Weighted cluster bounds for the extended Hubbard model of poly(vinylidene 3,4-thienylene)

An infinite chain of C6H4S units is modelled by one π orbital on each of the sites A, B, C, D, E, F (carbon); G (sulfur). Each cell's bonds, with the far end's cell offset in brackets, are of five types:
  α: A–B, with t = 2.6
  β: C–D, E–F, with t = 2.6
  γ: A–D, E–A(1), with t = 2.2
  δ: D–E, with t = 2.2
  ζ: C–G, F–G, with t = 1.7
Coordination numbers are 3 for A, D and E, 1 for B, and 2 for C, F and G.

  H = Σ_bonds [−t T_ij + V q_i q_j] + Σ_sites (U/2) q_i²,

with T_ij = Σ_σ (c†_iσ c_jσ + h.c.) and q_i = n_i − Z_i. Here V = 2 and U = 6; Z = 1 on A, B, C, D, E and F; Z = 2 on G. Energies are in eV. There are n = 9/7 electrons per site, or 9 per cell (the neutral chain has 8 per cell, so it is doped), and e is the ground-state energy per site. How well do clusters of 2 to 7 sites bound e from below?

Bounds are rounded outwards (lower ones down, upper ones up), and levels are rounded down unless marked “about”; a tiny safety margin can shift even round values. Unless stated otherwise, gaps and percentages come from the printed numbers.

Single bonds. Sharing each site's terms equally among its bonds writes H − μ Σ q_i, with μ = 5.5, as a sum of two-site operators h.
  α, 1 per cell (1 = A, 2 = B): h = −2.6 T_12 + 2 q_1 q_2 + q_1² + 3 q_2² − (11/6) q_1 − 5.5 q_2. With N = 0 to 4 electrons the lowest levels are 40/3, 1.8211, −5.1417, −4.3970 and −4/3.
  β, 2 per cell (1 = C, 2 = D): h = −2.6 T_12 + 2 q_1 q_2 + 1.5 q_1² + q_2² − 2.75 q_1 − (11/6) q_2. The levels are 109/12, 0.8469, −5.0290, −3.65 and −1/12.
  γ, 2 per cell (1 = A, 2 = D): h = −2.2 T_12 + 2 q_1 q_2 + (q_1² + q_2²) − (11/6)(q_1 + q_2). The levels are 23/3, 19/30, −4.4, −91/30 and 1/3.
  δ, 1 per cell (1 = D, 2 = E): the same h as γ.
  ζ, 2 per cell (1 = C, 2 = G): h = −1.7 T_12 + 2 q_1 q_2 + 1.5(q_1² + q_2²) − 2.75(q_1 + q_2). The levels are 19.75, 11 − 0.1√314 ≥ 9.2279, 1.2056, 0.5 − 0.1√314 ≥ −1.2721 and −1.25.
A cell has ⟨Σ q_i⟩ = 1, so e ≥ [−5.1417 + 2 × (−5.029) + 2 × (−4.4) − 4.4 + 2 × (−1.2721) + 5.5]/7 ≥ −3.6349.

Upper bounds come from trial states. Uncorrelated sites, filled at random so as to minimize just the on-site terms, have energy 10/21. A Hartree–Fock state (local spins up to 0.24, a net spin of 0.07 per site) gives e ≤ −1.5575. Matrix-product states of bond dimension 16, 40 and 100 give e ≤ −1.6509, −1.6571 and −1.6574, the last with Sᶻ = 1/2 per cell. A gap is the distance from a lower bound to −1.6574, relative to the energy 10/21 + 1.6574 ≈ 2.1336 gained over the uncorrelated sites.

Anderson's clusters. Averaging a ground state over the lattice's symmetries keeps its energy and gives equivalent terms equal means. The equivalent sites are C ~ F and D ~ E. So if a cluster operator h has the same total coefficient, for each type of term, as one cell of H − μ Σ q_i, then 7e − μ = ⟨h⟩, which is at least the lowest level λ of h over all sectors of particle number and Sᶻ. Each bound has its own best μ, and a cluster's means refer to a mixture of the lowest states of h with the right density. Several clusters (I, II, …) may share h, and then their λ add. In equal sharing, each of them counts once for every symmetric copy that it has per cell. The table gives the lower bound on e when each total is shared equally, and when the shares are optimized. Sites are named by position, so B1 is site B of cell 1.
row | sites | shape | bonds | largest sector | equal weights | optimized | gap | seconds
(a) | C0 D0 E0; A0 B0 D0; C0 D0 G0 | path; path; path | 1β 1δ; 1α 1γ; 1β 1ζ | 9 | −2.7589 | −2.5889 | 44% | 0.4
(b) | A0 C0 D0 E0; E0 A1 B1 D1; C0 D0 F0 G0 | star; star; path | 1β 1γ 1δ; 1α 2γ; 1β 2ζ | 36 | −2.3072 | −1.9438 | 13% | 0.7
(c) | A0 B0 C0 D0 E0; C0 D0 E0 F0 G0; E0 F0 A1 B1 D1 | tree; 5-ring; tree | 1α 1β 1γ 1δ; 2β 1δ 2ζ; 1α 1β 2γ | 100 | −2.1445 | −1.8574 | 9.4% | 2
(d) | A0 C0 D0 E0 G0; E0 F0 A1 B1 D1; C0 D0 E0 F0 G0 | tree; tree; 5-ring | 1β 1γ 1δ 1ζ; 1α 1β 2γ; 2β 1δ 2ζ | 100 | −2.2069 | −1.8573 | 9.4% | 1
(e) | A0 B0 C0 D0 E0 G0; C0 E0 F0 G0 A1 D1 | tree; path | 1α 1β 1γ 1δ 1ζ; 1β 2γ 2ζ | 400 | −2.3578 | −1.8756 | 10% | 7
(f) | A0 B0 C0 D0 E0 F0 G0; C0 D0 E0 F0 G0 A1 D1 | 5-ring, two dangling sites; 5-ring, two dangling sites | 1α 2β 1γ 1δ 2ζ; 2β 2γ 1δ 2ζ | 1225 | −2.0579 | −1.8184 | 7.5% | 7
With equal weights (e) loses to some smaller cluster. Optimized, (b) with 4 sites beats every equal-weight row.

Number the sites as listed, from 1. Row (a) has bonds β 12, δ 23 in I, α 12, γ 13 in II and β 12, ζ 13 in III. In its certificate, at μ = 2.63, h is the sum over rows of the coefficient times the average of the operators.
operators | equal share | mean at equal shares (uncertified) | optimized coefficient, rounded
T_ij on β bonds, total −5.2:
  I: T_12 | 1/2 | 1.43 | −4.32
  III: T_12 | 1/2 | 1.69 | −0.88
q_i² on C and F, total 6:
  I: q_1² | 1/2 | 0.59 | 1.51
  III: q_1² | 1/2 | 0.44 | 4.49
q_i² on D and E, total 6:
  I: q_2² | 1/4 | 0.51 | 3.5
  I: q_3² | 1/4 | 0.66 | 0.38
  II: q_3² | 1/4 | 0.49 | 3.03
  III: q_2² | 1/4 | 0.38 | −0.91
q_i q_j on β bonds, total 4:
  I: q_1 q_2 | 1/2 | −0.33 | 1.52
  III: q_1 q_2 | 1/2 | −0.28 | 2.48
q_i on C and F, total −5.26:
  I: q_1 | 1/2 | 0.54 | −2.09
  III: q_1 | 1/2 | 0.11 | −3.17
q_i on D and E, total −5.26:
  I: q_2 | 1/4 | −0.15 | −3.54
  I: q_3 | 1/4 | 0.62 | −0.02
  II: q_3 | 1/4 | 0.0009 | −0.9
  III: q_2 | 1/4 | 0.13 | −0.8
The terms that leave no choice add −2.2 T_23 + 2 q_2 q_3 on I; −2.6 T_12 − 4.4 T_13 + 3 q_1² + 3 q_2² + 2 q_1 q_2 + 4 q_1 q_3 − 2.63 q_1 − 2.63 q_2 on II; −3.4 T_13 + 3 q_3² + 4 q_1 q_3 − 2.63 q_3 on III.
With 0, 1, 2, … electrons the lowest levels are about 14.56, 1.27, −7.87, −8.434, −8.435, −4.10, 3.26 on I; 21.19, 6.00, −4.83, −8.847, −8.847, −2.20, 8.87 on II; 35.29, 14.75, 0.14, −3.474, −3.470, −3.478, 2.09 on III. The proved minima give e ≥ [−8.4351 − 8.8475 − 3.4776 + 2.63]/7 ≥ −2.5901. A separate certificate, not shown, has less rounded coefficients, and its own minima over all particle numbers give −2.5889. Equal weights let ⟨q_3⟩ in I exceed ⟨q_2⟩ in I by 0.77, and the optimum brings both to about 0.14.

Reweighting (a) gains 0.1700, or 15% of its gap at equal weights. By the unrounded bounds of separate runs, reweighting only q_i gives 51% of that gain, only q_i² gives 26%, only T_ij gives 10% and only q_i q_j gives 1%. Reweighting all but q_i gives 48%, all but q_i² gives 70%, all but T_ij gives 89% and all but q_i q_j gives over 99%.

The gap 0.9315 of (a) splits among the terms of H by the difference of their uncertified means:
term | coefficient per site | mean in the bound | in the best trial state | part of the gap
T_ij on α bonds | −13/35 | 0.880 | 1.255 | −0.139
T_ij on β bonds | −26/35 | 1.568 | 1.369 | 0.148
T_ij on γ bonds | −22/35 | 1.769 | 0.813 | 0.601
T_ij on δ bonds | −11/35 | 1.133 | 0.805 | 0.103
T_ij on ζ bonds | −17/35 | 1.007 | 0.569 | 0.213
q_i² on A | 3/7 | 0.469 | 0.463 | −0.003
q_i² on B | 3/7 | 0.663 | 0.390 | −0.117
q_i² on C and F | 6/7 | 0.436 | 0.412 | −0.021
q_i² on D and E | 6/7 | 0.453 | 0.434 | −0.016
q_i² on G | 3/7 | 0.343 | 0.184 | −0.068
q_i q_j on α bonds | 2/7 | −0.098 | −0.152 | −0.015
q_i q_j on β bonds | 4/7 | −0.251 | −0.188 | 0.036
q_i q_j on γ bonds | 4/7 | −0.359 | −0.107 | 0.144
q_i q_j on δ bonds | 2/7 | −0.165 | −0.107 | 0.017
q_i q_j on ζ bonds | 4/7 | −0.192 | −0.106 | 0.049

Result: −1.8184 ≤ e ≤ −1.6574 eV, a gap of 7.5%. The lower bound comes from row (f), by a separate certificate that is not shown. The best mean-field energy found, −1.5575, is too high by 0.0999 to 0.2609.